Nucleation of superconductivity in a film in a reversing magnetic field

The linearized Ginzburg–Landau operator H = −∂²/∂x² + (−i∂/∂y − A(x))² + V(x) acts in the continuum strip, with ψ = 0 at x = 0 and ∂ψ/∂x = 0 at x = 2. The field B = A′ is 1 for 0 < x < 1 and −1 for 1 < x < 2, and A(0) = 0. V is −0.5 for 0 < x < 1, and otherwise 0. Enclose E, the bottom of the spectrum.

Bounds are rounded outwards (lower ones down, upper ones up), and the least values of G and the parabolas' minima are rounded down. Gaps come from the printed numbers.

Here A = x and −x + 2 in turn. For ψ = e^(iky)f(x), the potential for f is (A − k)² + V, with lowest level E(k).

From above, take f = 4x − x² on 0 < x < 2.
x | ∫f² | ∫f′² | ∫Af² | ∫A²f²
0 to 1 | 53/15 | 28/3 | 77/30 | 211/105
1 to 2 | 203/15 | 4/3 | 37/6 | 407/105
The best k is ⟨A⟩ ≈ 0.51172, with energy 0.6250 + 0.3449 − 0.2619 − 0.1035 (the last from V), so E ≤ 0.605.

At k = 0.5, for any continuous F, expanding ∫(f′ + Ff)² ≥ 0 bounds E(k) by the least of G = F′ − F² + (A − 0.5)² + V.
x | F | G | least
0 to 0.25 | −2 + 4.36x | 0.11 + 16.44x − 18.0096x² | 0.110
0.25 to 0.5 | −1.26 + 1.4x | −0.4376 + 2.528x − 0.96x² | 0.134
0.5 to 0.75 | −1.02 + 0.92x | −0.3704 + 0.8768x + 0.1536x² | 0.106
0.75 to 1 | −0.84 + 0.68x | −0.2756 + 0.1424x + 0.5376x² | 0.133
1 to 1.25 | −0.24 + 0.08x | 2.2724 − 2.9616x + 0.9936x² | 0.122
1.25 to 1.5 | −0.29 + 0.12x | 2.2859 − 2.9304x + 0.9856x² | 0.107
1.5 to 1.75 | −0.29 + 0.12x | 2.2859 − 2.9304x + 0.9856x² | 0.107
1.75 to 2 | −0.22 + 0.08x | 2.2816 − 2.9648x + 0.9936x² | 0.136
The boundary term has the right sign, as F(2) = −0.06 ≤ 0, so E(0.5) ≥ 0.106, against an uncertified estimate of 0.604.

A ranges from 0 to 1, and beyond those k the potential only rises. In between, E(k) − k² is a minimum of functions linear in k, so it's concave and lies above its chords. Fine step potentials bound E(k) at each node:
k | E(k) ≥ | parabola below E back to the last node (rounded) | its minimum
0 | 0.854 | – | –
0.5 | 0.603 | k² − 1.0020k + 0.8540 | 0.603 at 0.5
1 | 0.830 | k² − 1.0460k + 0.8760 | 0.602 at 0.52
The weakest stretch, 0.5 to 1, gives E ≥ 0.602.

Finite elements at k = 0.513 give E ≤ 0.603426. Adding nodes where the bound is weakest, with each E(k) bounded to five places:
nodes | weakest k | lower | gap/max abs(B) | seconds
2 | 0.51 | 0.592 | 0.011 | 0.04
4 | 0.51 | 0.603335 | 9.1e-5 | 0.06
5 | 0.51 | 0.603383 | 4.3e-5 | 0.08
With 5 nodes, the parabolas stay above the unrounded upper bound outside [0.5, 0.52], so any minimizing k lies there.

At k = 0.513, ⟨x⟩ ≈ 1.38, ⟨(A − k)²⟩ ≈ 0.0829 and E″ ≈ 1.9, and the regions hold 0.2057 and 0.7943 of the state (uncertified).